An expectation value from energy bounds for a hindered plane rotor

(a) A plane rotor has H = −d²/dθ² + V with V = 2 cos θ + (1/4) cos 2θ − (1/2) cos 3θ, on 2π-periodic functions and in units of its rotational constant. E₀ is its lowest energy. Enclose ⟨cos θ⟩₀, the average in the eigenstate of energy E₀.
(b) As in (a), with V = 2 cos θ + cos 2θ − (1/2) cos 3θ.

Bounds are rounded outwards (lower ones down, upper ones up). Gaps and percentages come from the rounded numbers as printed.

(a) The ground state has no node, so work among states even in θ. With c = cos θ ∈ [−1, 1], V = −2c³ + c²/2 + 7c/2 − 1/4.

If H + λO ≥ e, then E₀ + λ⟨O⟩₀ ≥ e. With an upper bound on E₀, each sign of λ bounds ⟨O⟩₀ from one side. Here O = c. Take ψ = 1 − c + c²/6, so that ψ′ = (1 − c/3) sin θ. Averaging over the normalized measure, ⟨cⁿ⁺²⟩/⟨cⁿ⟩ = (n + 1)/(n + 2) and odd moments vanish, so ⟨c²⟩ = 1/2, ⟨c⁴⟩ = 3/8 and ⟨c⁶⟩ = 5/16. Then
  norm = ⟨c⁴/36 − c³/3 + 4c²/3 − 2c + 1⟩ = 1/96 + 2/3 + 1 = 161/96
  kinetic = ⟨−c⁴/9 + 2c³/3 − 8c²/9 − 2c/3 + 1⟩ = −1/24 − 4/9 + 1 = 37/72
  potential = ⟨−c⁷/18 + 49c⁶/72 − 197c⁵/72 + 503c⁴/144 + 7c³/4 − 41c²/6 + 4c − 1/4⟩ = 245/1152 + 503/384 − 41/12 − 1/4 = −1235/576
and E₀ ≤ (37/72 − 1235/576)/(161/96) = −313/322 < −0.972. That decimal is used below.

For real W(θ), integrating ‖ψ′ + Wψ‖² by parts gives H = A†A + U, with A = d/dθ + W and U = V + W′ − W². As A†A ≥ 0, H ≥ inf U, and a number lies under U if the difference can be written with no negative term.

With λ = 2, V becomes −2c³ + c²/2 + 11c/2 − 1/4. For W = (−26c/25 − 181/100) sin θ,
  W′ = −52c²/25 − 181c/100 + 26/25 and W² = −676c⁴/625 − 2353c³/625 − 4389c²/2000 + 2353c/625 + 32761/10000
  U = 676c⁴/625 + 1103c³/625 + 1229c²/2000 − 187c/2500 − 24861/10000
  U + 5/2 = (c + 7/8)²[(16/25)(c − 1/10)² + 276c²/625] + (1/250)(c + 3/2)² ≥ 0
so H + 2O ≥ −5/2 = −2.5. Hence ⟨O⟩₀ ≥ (−5/2 + 0.972)/2 = −191/250 = −0.764.

With λ = −2/3, V becomes −2c³ + c²/2 + 17c/6 − 1/4. For W = (−4c/5 − 1) sin θ,
  W′ = −8c²/5 − c + 4/5 and W² = −16c⁴/25 − 8c³/5 − 9c²/25 + 8c/5 + 1
  U = 16c⁴/25 − 2c³/5 − 37c²/50 + 7c/30 − 9/20
  U + 18/25 = (16/25)(c² − 5c/16 − 5/8)² + (1 − c)(c/400 + 23/1200) + 1/1200 ≥ 0
so H − (2/3)O ≥ −18/25 = −0.72. Hence ⟨O⟩₀ ≤ (−18/25 + 0.972)/(−2/3) = −189/500 = −0.378.

So −0.764 ≤ ⟨cos θ⟩₀ ≤ −0.378, a gap of 108% of the observable's standard deviation (0.357). Numerically (uncertified) ⟨cos θ⟩₀ ≈ −0.6880. On the same scale the lower bound misses it by 21%, and the upper by 87%.

(b) With c = cos θ ∈ [−1, 1], V = −2c³ + 2c² + 7c/2 − 1.

Take ψ = 1 − c, so that ψ′ = sin θ. Averaging over the normalized measure, ⟨cⁿ⁺²⟩/⟨cⁿ⟩ = (n + 1)/(n + 2) and odd moments vanish, so ⟨c²⟩ = 1/2 and ⟨c⁴⟩ = 3/8. Then
  norm = ⟨c² − 2c + 1⟩ = 1/2 + 1 = 3/2
  kinetic = ⟨−c² + 1⟩ = −1/2 + 1 = 1/2
  potential = ⟨−2c⁵ + 6c⁴ − 5c³/2 − 6c² + 11c/2 − 1⟩ = 9/4 − 3 − 1 = −7/4
and E₀ ≤ (1/2 − 7/4)/(3/2) = −5/6 < −0.833.

With λ = 2, V becomes −2c³ + 2c² + 11c/2 − 1. For W = (−4c/3 − 8/5) sin θ,
  W′ = −8c²/3 − 8c/5 + 4/3 and W² = −16c⁴/9 − 64c³/15 − 176c²/225 + 64c/15 + 64/25
  U = 16c⁴/9 + 34c³/15 + 26c²/225 − 11c/30 − 167/75
  U + 4664/2025 = (16/9)(c² + 51c/80 − 1/6)² + (c + 1)(11/432 − 31c/2160) + 11/6480 ≥ 0
so H + 2O ≥ −4664/2025 > −2.304. Hence ⟨O⟩₀ ≥ (−4664/2025 + 5/6)/2 = −5953/8100 > −0.735.

With λ = −1, V becomes −2c³ + 2c² + 5c/2 − 1. For W = (2c²/5 − c − 13/20) sin θ,
  W′ = 6c³/5 − 2c² − 29c/20 + 1 and W² = −4c⁶/25 + 4c⁵/5 − 8c⁴/25 − 21c³/10 + 23c²/400 + 13c/10 + 169/400
  U = 4c⁶/25 − 4c⁵/5 + 8c⁴/25 + 13c³/10 − 23c²/400 − c/4 − 169/400
  U + 199/400 = (c + 3/4)²[(c − 1/4)²[(1 − c)(4/5 − 4c/25) + 3/8] + (1/8)(c − 61/100)² + 803/60000] + 11c²/4800 ≥ 0
so H − O ≥ −199/400 > −0.498. Hence ⟨O⟩₀ ≤ (−199/400 + 5/6)/(−1) = −403/1200 < −0.335.

So −0.735 ≤ ⟨cos θ⟩₀ ≤ −0.335, a gap of 98% of the observable's standard deviation (0.410). Numerically (uncertified) ⟨cos θ⟩₀ ≈ −0.5858. On the same scale the lower bound misses it by 36%, and the upper by 61%.